Electron capture from N⁶⁺ (n = 2) into Na¹⁰⁺ (n = 3)

An electron in ℝ³ has H = −½Δ − 11/r_A − 7/r_B in atomic units, with A and B fixed R apart. In ξ = (r_A+r_B)/R and η = (r_B−r_A)/R, the level 3dπ of NaN¹⁷⁺ has axial angular momentum m = 1, no node in ξ and one node in η, and 4fπ has one more in η (the names are those of the united atom). How close do their energies E come for 4.5 ≤ R ≤ 7?

Bounds are rounded outwards (lower ones down, upper ones up). Percentages and the tables' bounds on the gap come from the printed numbers.

A's n = 3 parabolic state with n₁ = 0, n₂ = 1 has E ≈ −121/18 − 7/R − 63/(22R²) + 63/(121R³), and B's n = 2 state with n₂ = 0 has E ≈ −49/8 − 11/R + 66/(49R³). To order 1/R these uncertified curves meet at 4/(43/72) = 6.70, and with all their terms at 5.84. Their combinations have 1 + 0 = 1 or 2 nodes in η.

With E = −2p²/R², 2r_Ar_B(H−E) is the sum of X = −∂(ξ²−1)∂ + 1/(ξ²−1) + p²(ξ²−1) − 18Rξ on ξ > 1 and Y = −∂(1−η²)∂ + 1/(1−η²) + p²(1−η²) − 4Rη on |η| < 1. Both levels use X's lowest eigenvalue α, with Y's second or third β. Those never coincide, so 3dπ and 4fπ can't cross. As α + β grows with p and vanishes at a level, the level is above a trial energy exactly when α + β > 0 there. On Laguerre and Legendre series, X and Y are diagonal plus a sum of squares. Dropping the squares beyond a cut gives exact floors under α and β, and zeroing the coefficients beyond it gives ceilings.
At R = 5.8561 and p = 11.7122, 3dπ has α ≤ −65.9587 and β ≤ 65.9586, so α + β ≤ −0.0001, and 4fπ has α ≥ −65.95871 and β ≥ 65.95885, so α + β ≥ 0.00014. In Y, 137.2(1−η²) − 23.42η crests at η = −0.09 with the value 138.2, 72.2 above 3dπ's β ≈ 66.0, so the electron has to tunnel from B to A.

At 5.8561, cuts at N Laguerre and L Legendre terms give:
N | L | 3dπ | 4fπ | apart by at least | time
2 | 12 | [−8.064, −7.999] | [−8.007, −7.991] | overlap | 10 ms
2 | 14 | [−8.0066, −7.9996] | [−8.0056, −7.9994] | overlap | 20 ms
3 | 16 | [−8.000066, −8.000014] | [−8.000000, −7.999976] | 0.000014 | 20 ms
3 | 18 | [−8.0000207, −8.0000168] | [−7.9999844, −7.9999804] | 0.0000324 | 30 ms
4 | 18 | [−8.0000176, −8.0000171] | [−7.9999813, −7.9999807] | 0.0000358 | 20 ms
4 | 20 | [−8.0000172, −8.0000171] | [−7.9999808, −7.9999807] | 0.0000363 | 20 ms

From 4.5 to 7 the two trade places. The last column has each one's probability (uncertified) of being on B's side of the crest in Y's potential.
R | 3dπ | 4fπ | gap ≤ | on B
4.5 | [−8.57, −8.56] | [−8.42, −8.41] | 0.16 | >0.99, <0.01
5.855 | [−8.00036, −8.00035] | [−8.00026, −8.00025] | 0.00011 | 0.97, 0.03
5.8558 | [−8.000105, −8.000104] | [−8.000060, −8.000059] | 4.6×10⁻⁵ | 0.79, 0.21
5.8561 | [−8.00001718, −8.00001717] | [−7.99998076, −7.99998075] | 3.65×10⁻⁵ | 0.50, 0.50
5.8565 | [−7.999914, −7.999913] | [−7.999864, −7.999863] | 5.1×10⁻⁵ | 0.15, 0.85
5.857 | [−7.999794, −7.999793] | [−7.999708, −7.999707] | 8.7×10⁻⁵ | 0.05, 0.95
7 | [−7.780, −7.779] | [−7.695, −7.694] | 0.086 | <0.01, >0.99

A table says nothing between its rows, but the product RE falls as R grows, by the virial theorem. So on a stretch [x, y] the gap is at least (y × 4fπ's floor at y − x × 3dπ's ceiling at x)/y. For instance,
on [6.929, 7], (6.929×7.791 − 7×7.695)/7 ≥ 0.0169;
on [6.862, 6.929], (6.862×7.802 − 6.929×7.711)/6.929 ≥ 0.0155;
on [6.799, 6.862], (6.799×7.812 − 6.862×7.726)/6.862 ≥ 0.0142;
on [5.856108, 5.85612], (5.856108×8.000014 − 5.85612×7.999976)/5.85612 ≥ 2.16×10⁻⁵;
on [5.856096, 5.856108], (5.856096×8.000018 − 5.856108×7.999979)/5.856108 ≥ 2.26×10⁻⁵;
on [5.856084, 5.856096], (5.856084×8.000021 − 5.856096×7.999982)/5.856096 ≥ 2.26×10⁻⁵;
on [4.525, 4.604], (4.525×8.55 − 4.604×8.38)/4.604 ≥ 0.0232;
on [4.5, 4.525], (4.5×8.56 − 4.525×8.41)/4.525 ≥ 0.102.
324 stretches prove a gap of at least 2.00×10⁻⁵, 509 stretches (10 s) prove 3.40×10⁻⁵, and 783 stretches (15 s) prove 3.58×10⁻⁵. So the least gap is in [3.58×10⁻⁵, 3.65×10⁻⁵], which fixes it to 2.0%; its top end is 0.00060% of N⁶⁺'s n = 2 binding energy.

The slopes of the two series differ by 4/R² − 5.73/R³ − 2.48/R⁴ = 0.0859 at R = 5.86. With that, Landau–Zener theory (no bound) gives even odds of capture in one passage at the radial speed π(3.65×10⁻⁵)²/(2 ln 2 × 0.0859) = 3.5×10⁻⁸.